The order of the low levels of H₅³⁺ (centred tetrahedron, R = 2 bohr)

Two electrons move in the continuum around fixed nuclei: H(2), H(3), H(4) and H(5) form a regular tetrahedron, at a distance R from H(1) at its centre, where R = 2. In atomic units Ĥ = h₁ + h₂ + 1/r₁₂, with h = −∇²/2 − 1/r_H(1) − 1/r_H(2) − 1/r_H(3) − 1/r_H(4) − 1/r_H(5). Energies omit the nuclear repulsion, 4·1/2 + 6·1/3.266 ≈ 3.837. The point group is Td, with H(1) at (0, 0, 0) and H(2) at (1.15, 1.15, 1.15) and the others placed by symmetry. Levels are numbered 1¹A₁, 2¹A₁, … in each sector. How much of their order can be proved?

Bounds are rounded outwards (lower ones down, upper ones up). Gaps come from the printed numbers.

The states of h below −0.63 are counted by the eigenvalues above 1 of its Birman–Schwinger kernel. Expanding that in 1425 Sturmians, with a bound on the rest, shows that eigenvalue number 27 is at most 0.954, so there are only 26: 4×a₁ + 5×t₂ + 2×e + t₁. Gaussian orbitals |i⟩ approximate those, and 2×t₂ + 2×a₁ + e more allow for correlation. Bounds on their residuals prove h ≥ Σ eᵢ|i⟩⟨i| − 0.63(1 − P), where P projects on all 36. These are the main ones used below, with their radius about the centre of charge, their mean inverse distance from each kind of centre (which shows where they sit) and their e:

orbital | √⟨r²⟩ | ⟨1/r_H(1)⟩ | ⟨1/r_H(2)⟩ | e
1a₁ | 1.43 | 1.10 | 0.51 | −2.4767
1t₂ | 2.18 | 0.55 | 0.54 | −1.8253
2a₁ | 2.54 | 0.78 | 0.46 | −1.4647
2t₂ | 2.72 | 0.44 | 0.41 | −1.2226
1e | 3.0 | 0.39 | 0.36 | −1.1069
3t₂ | 4.1 | 0.34 | 0.29 | −0.9313

Without repulsion a configuration has its bare energy, the sum of its e. A state with an electron outside P is only known to lie above −2.4767 − 0.63 = −3.1067, a ceiling on every bound from these orbitals. Bazley's projection restores part of the repulsion: by Cauchy–Schwarz, 1/r₁₂ is at least the operator that is (Q r₁₂ Q)⁻¹ on a set Q of configurations and 0 elsewhere, so that replacement lowers every level. Here Q holds all 1296 products, and the true Ĥ in the same space gives upper bounds (28 s). Each gap is relative to the level's distance below the one-electron ion at −2.476.

level | leading configuration (uncertified) | its bare energy | lower | upper | gap
1¹A₁ | (1a₁)² 93% | −2.4767 − 2.4767 = −4.9534 | −4.349 | −4.328 | 1.1%
1³T₂ | 1a₁ 1t₂ 98% | −2.4767 − 1.8253 = −4.3020 | −3.902 | −3.896 | 0.42%
1¹T₂ | 1a₁ 1t₂ 92% | −2.4767 − 1.8253 = −4.3020 | −3.801 | −3.784 | 1.3%
1³A₁ | 1a₁ 2a₁ 97% | −2.4767 − 1.4647 = −3.9414 | −3.554 | −3.547 | 0.65%
2¹A₁ | 1a₁ 2a₁ 79% | −2.4767 − 1.4647 = −3.9414 | −3.443 | −3.411 | 3.4%
2¹T₂ | 1a₁ 2t₂ 76% | −2.4767 − 1.2226 = −3.6993 | −3.341 | −3.331 | 1.2%
2³T₂ | 1a₁ 2t₂ 95% | −2.4767 − 1.2226 = −3.6993 | −3.337 | −3.327 | 1.2%
1¹E | (1t₂)² 76% | −1.8253 − 1.8253 = −3.6506 | −3.324 | −3.320 | 0.47%
1³T₁ | (1t₂)² 98% | −1.8253 − 1.8253 = −3.6506 | −3.308 | −3.302 | 0.73%
1³E | 1a₁ 1e 95% | −2.4767 − 1.1069 = −3.5836 | −3.250 | −3.241 | 1.2%
2¹E | 1a₁ 1e 70% | −2.4767 − 1.1069 = −3.5836 | −3.217 | −3.203 | 1.9%
3¹T₂ | (1t₂)² 59% | −1.8253 − 1.8253 = −3.6506 | −3.186 | −3.164 | 3.2%
3¹A₁ | (1t₂)² 50% | −1.8253 − 1.8253 = −3.6506 | −3.148 | −3.130 | 2.8%
3³T₂ | 1a₁ 3t₂ 96% | −2.4767 − 0.9313 = −3.4080 | −3.139 | −3.123 | 2.5%

The same calculation puts every other level at −3.118 or above, so exactly 3·1 + 2·2 + 4·3 + 1·6 + 4·9 = 61 states lie lower, counting each level's spin and spatial degeneracy. The proved order is 1¹A₁ < 1³T₂ < 1¹T₂ < 1³A₁ < 2¹A₁ < {2¹T₂, 2³T₂} < 1¹E < 1³T₁ < 1³E < 2¹E < 3¹T₂ < {3¹A₁, 3³T₂}, with overlapping enclosures in braces. Repulsion puts 2¹E below 3¹A₁, although 1a₁ 1e starts 0.0670 above (1t₂)².

Separate Temple–Lehmann bounds with correlated Gaussians narrow 1¹A₁ to [−4.3314437, −4.3313798], 1³T₂ to [−3.8970150, −3.8969689] and 1¹T₂ to [−3.787101, −3.786996].

Where one configuration makes up at least half of both a triplet and a singlet of the same symmetry, the best of these enclosures test Hund's rule. The means are those of the pure configuration in each spin:

configuration | levels | ⟨r₁₂⟩ | ⟨1/r₁₂⟩ | singlet − triplet | lower level
1a₁ 1t₂ | 1³T₂, 1¹T₂ | 2.69, 2.17 | 0.424, 0.591 | [0.1098679, 0.1100190] | triplet
1a₁ 2a₁ | 1³A₁, 2¹A₁ | 2.75, 2.58 | 0.415, 0.610 | [0.104, 0.143] | triplet
1a₁ 2t₂ | 2³T₂, 2¹T₂ | 2.91, 2.83 | 0.396, 0.446 | [−0.014, 0.006] | undecided
1a₁ 1e | 1³E, 2¹E | 3.15, 3.12 | 0.366, 0.394 | [0.024, 0.047] | triplet